The occupation of π₄ in divinylamine from density matrices under an energy cap

Divinylamine, C₄H₇N, is the planar all-trans zigzag CH₂–CH–NH–CH–CH₂, numbered 1 to 5 in that order. Its chain bonds lie in the yz plane at ±30° to +y, with the even atoms towards +z, and all its angles are 120°. Its bonds, and their symmetric copies, are C1–C2 = 1.35, C2–N3 = 1.39, C–H = 1.09 and N–H = 1.01 Å. Ĥ is the Coulomb Hamiltonian of 6 π electrons (32 more are frozen) in 5 orbitals: π₁² π₂² π₃² of Hartree–Fock (RHF) in cc-pVDZ, and the 2 virtual π combinations closest to the STO-3G space. Its rounded integrals define a finite-basis problem, not the continuum one. Energies are in mEh, with totals counted from E(RHF) = −209.957 Eh. The Fock levels are π₁ −544 (58% on N3), π₂ −378 (26% each on C1 and C5), π₃ −279, π₄ 274 (26% each on C2 and C4) and π₅ 342 (27% each on C2 and C4). Percentages are uncertified weights of orbitals on atoms and, below, of vectors in excitations i → a of the RHF determinant (only the largest are listed).

ψ is the lowest of 28 ¹A₁ states (in C₂v), and A is the occupation of π₄, the number of electrons in that orbital. Operators are projected on these states. Enclose ⟨A⟩ in ψ by semidefinite programs over the 106 elements of the one- and two-electron density matrices, given the electron number N, the spin S and an upper bound U on the energy. Bounds are rounded outwards. Widths are taken from the printed bounds; other table entries, intermediate steps and diagnostics use unrounded values.

The one-electron matrix of A has the rounded eigenvalues 0 (×4), 1. Filling the unrounded ones from either end with 3 pairs gives A₋ = 0 ≤ A ≤ A₊ = 2. Every state has ⟨O†O⟩ ≥ 0 for O ~ aa (D), a†a† (Q) and a†a (G), and ⟨O†O + OO†⟩ ≥ 0 for aaa (T1) and a†aa (T2). For O ~ a†a that keep its spin and spatial symmetry, the eigenstate ψ also obeys 4 Brillouin equations ⟨[Ĥ, O]⟩ = 0 (B) and, being the lowest, stability, ⟨[O†, [Ĥ, O]]⟩ ≥ 0 (St). So ⟨A⟩ lies between the extremes of A over all density matrices that pass these tests and have ⟨Ĥ⟩ ≤ U; no gap is needed. With U = −48.31, from full CI, verified dual solutions give these intervals, whose widths are in units of 0.0698, the distance from RHF's 0 to the uncertified true 0.0698:
conditions | largest block | seconds | energy ≥ | ⟨A⟩ | width
D and occupations ≤ 2 | 9 | 0.071 | −1081 | [A₋, A₊] | 29
DQ | 9 | 0.086 | −65 | [0.01, 0.43] | 6.0
DQG | 13 | 0.14 | −49.4 | [0.050, 0.102] | 0.74
DQG + B | 13 | 0.11 | −49.4 | [0.050, 0.102] | 0.74
DQG + T1 + T2 | 63 | 0.74 | −48.318 | [0.0679, 0.0719] | 0.057
DQG + T1 + T2 + B | 63 | 0.79 | −48.318 | [0.0679, 0.0719] | 0.057

B removes under 3% of the DQG width. It cannot raise the energy bound, since the relaxed set is closed under orbital rotations. T1 and T2 take the distance from that bound to U from 1.09 to 0.008, for which a square-root law predicts a width of 0.052×√(0.008/1.09) ≈ 0.0045; it is 0.004. Keeping occupations between 0 and 2, DQG + B gives [0.047, 0.112] without D, [0.02, 0.17] without Q and [0.01, 0.43] without G.

On states of this N and S, with the squares O†O sorted by O's spin, the DQG certificates read, with rounded multipliers, A − 0.050 ⪰ 0.00992(U − Ĥ) + squares, whose mean in ψ includes 41% from singlet G, 19% from singlet Q and 17% from triplet G; and 0.102 − A ⪰ 0.0142(U − Ĥ) + squares, whose mean in ψ includes 42% from singlet G, 20% from singlet Q and 16% from triplet G. DQG's extreme one-electron density matrices (uncertified) differ most in:
element | of A | at the minimum | in ψ | at the maximum
π₄ | 1 | 0.050 | 0.070 | 0.102
π₃ | 0 | 1.958 | 1.946 | 1.925
π₂ | 0 | 1.954 | 1.942 | 1.928
π₂–π₄ | 0 | 0.016 | 0.016 | 0.032
The minimum has |⟨[Ĥ, O]⟩| = 3.2 for the rotation of π₂ into π₄, and a violated doublet T2 condition, led by a†(π₄) a(π₅) a(π₃). The maximum has |⟨[Ĥ, O]⟩| = 4.5 for the rotation of π₂ into π₄, and a violated doublet T2 condition, led by a†(π₄) a(π₅) a(π₃).

Looser caps give these intervals, beside the extremes over genuine states under the same cap:
cap U | all ¹A₁ states (uncertified) | DQG | DQG + B | DQG + B + St
none | – | [A₋, A₊] | [A₋, A₊] | [A₋, A₊]
0 (RHF) | [0.00, 0.35] | [A₋, 0.37] | [A₋, 0.37] | [A₋, 0.37]
−46.8 (CISD) | [0.044, 0.103] | [0.039, 0.119] | [0.039, 0.119] | [0.039, 0.119]
−48.31 (full CI) | [0.0680, 0.0717] | [0.050, 0.102] | [0.050, 0.102] | [0.050, 0.102]